Entropy of a three-state model with exclusions up to second neighbours on the square lattice

Each site of the infinite square lattice is in one of the states a, b, c. Nearest neighbours may not form the pair bc, and diagonal neighbours may not form the pair aa, in either order. All allowed configurations have weight 1. Bound κ = lim Z^(1/N), where Z sums these weights on a rectangle of N sites with free boundaries. The entropy per site is ln κ.

Bounds are rounded outwards (lower ones down, upper ones up), and the gaps between them come from the printed numbers.

Let λₙ and μₙ be the growth factors of Z per row on an open strip and on a cylinder, with rows of n sites. Building Z column by column instead uses a matrix S that is symmetric, because the weights are mirror symmetric. Rayleigh's principle for S, with half of a strip as trial vector, gives κ^(n−m) ≥ λₙ/λₘ for odd m < n, and tr Sⁿ gives κⁿ ≤ μₙ for even n (Calkin–Wilf).

Each growth factor is the top eigenvalue of a transfer matrix T. Rows equivalent under spatial symmetry or exchanging b with c form one class, as do those joined by a slash, which continue alike. Entry (i, j) sums the weights of all rows of class j that can follow one of class i. Rows that are forbidden, or that nothing can follow, are left out.

Strip of 1, on a, b: T = [1 2; 1 1], so λ₁ = 1 + √2 ≈ 2.4142.
Strip of 2, on aa, ab, bb: T = [0 0 2; 0 1 1; 1 2 1] has the characteristic factor x³ − 2x² − 3x + 2, so λ₂ ≈ 2.8136. Closing it changes nothing, so μ₂ = λ₂.
Strip of 3, on aaa, aab, aba/abb, bab, bac, bbb: T = [0 0 0 0 0 2; 0 0 0 0 0 1; 0 0 3 0 0 1; 0 0 0 1 0 1; 0 0 0 0 1 0; 1 2 3 1 0 1] has the characteristic factor x⁴ − 5x³ − x² + 19x − 12, so λ₃ ≈ 4.3810.
Cylinder of 3, on aaa, aab, abb, bbb: T = [0 0 0 2; 0 0 0 1; 0 0 1 1; 1 3 3 1] has the characteristic factor x³ − 2x² − 7x + 5, so μ₃ ≈ 3.5688.
Strip of 4, on aaaa, aaab/baab, aaba/aabb, abab/babb, abac/bacc, abba, abbb, bbbb: T = [0 0 0 0 0 0 0 2; 0 0 0 0 0 0 0 1; 0 0 0 0 0 0 1 1; 0 0 0 2 0 0 1 1; 0 0 0 0 2 0 0 0; 0 0 0 0 0 1 2 1; 0 0 2 2 0 1 2 1; 1 3 4 4 0 1 2 1] has the characteristic factor x⁶ − 6x⁵ − 9x⁴ + 53x³ − 26x² − 40x + 20, so λ₄ ≈ 6.2079.
Cylinder of 4, on aaaa, aaab/aabb, abab/abbb, abac, bbbb: T = [0 0 0 0 2; 0 0 0 0 1; 0 0 3 0 1; 0 0 0 1 0; 1 8 6 0 1] has the characteristic factor x³ − 4x² − 13x + 30, so μ₄ ≈ 5.3799.
Cylinder of 6, on aaaaaa, aaaaab/aaaabb/aabaab, aaabab/aaabbb/aababb, aabbbb, ababab/ababbb, ababac/abaccc, abbabb, abbacc, abbbbb, bbbbbb: T = [0 0 0 0 0 0 0 0 0 2; 0 0 0 0 0 0 0 0 0 1; 0 0 0 0 0 0 0 0 1 1; 0 0 0 1 0 0 0 0 2 1; 0 0 0 0 4 0 0 0 3 1; 0 0 0 0 0 2 0 0 0 0; 0 0 0 0 0 0 1 0 2 1; 0 0 0 0 0 0 0 1 0 0; 0 0 4 2 4 0 1 0 4 1; 1 15 24 6 8 0 3 0 6 1] has the characteristic factor x⁶ − 10x⁵ − 53x⁴ + 417x³ − 258x² − 744x + 272, so μ₆ ≈ 11.682.

Each eigenvalue lies between a Rayleigh quotient and the largest ratio (Tv)ᵢ/vᵢ of a positive vector (Collatz–Wielandt), and what follows uses those enclosures unrounded, or the exact values. The table takes the best m, and gives the least gap so far in ln κ over the entropy, Δ ≈ 0.407 per site.
n | m | κ ≥ | κ ≤ | gap/Δ | time
2 | 1 | 1.1654 | 1.6774 | 89% | <0.01 s
3 | 1 | 1.3471 | – | 54% | <0.01 s
4 | 3 | 1.4170 | 1.5230 | 18% | <0.01 s
5 | 3 | 1.4774 | – | 7.5% | <0.01 s
6 | 3 | 1.4765 | 1.5064 | 4.8% | 0.01 s
7 | 5 | 1.4961 | – | 1.7% | <0.01 s
8 | 5 | 1.4952 | 1.5038 | 1.3% | 0.08 s
9 | 7 | 1.5009 | – | 0.47% | 0.09 s
10 | 7 | 1.5005 | 1.5033 | 0.39% | 1 s
11 | 9 | 1.50235 | – | 0.16% | 1 s
12 | 9 | 1.50219 | 1.50309 | 0.12% | 12 s

Parity matters here: λ₃/λ₂ = 1.557 exceeds κ. The trial vector may also weight the states a, b, c along each side of the strip: (1, 2, 0) lifts √(λ₃/λ₁) from 1.3471 to 1.4977, and (1, 2, 0) lifts √(λ₅/λ₃) from 1.47743 to 1.50289.

Altogether 1.50289 ≤ κ ≤ 1.50309, so 0.40738 ≤ ln κ ≤ 0.40753. With activities exp(∓0.05) for state a, μ₁₂ gives κ ≤ 1.48631 and κ ≤ 1.52039. By convexity, with κ ≥ 1.50289, its share ρ of the sites obeys 0.2218 ≤ ρ ≤ 0.2316.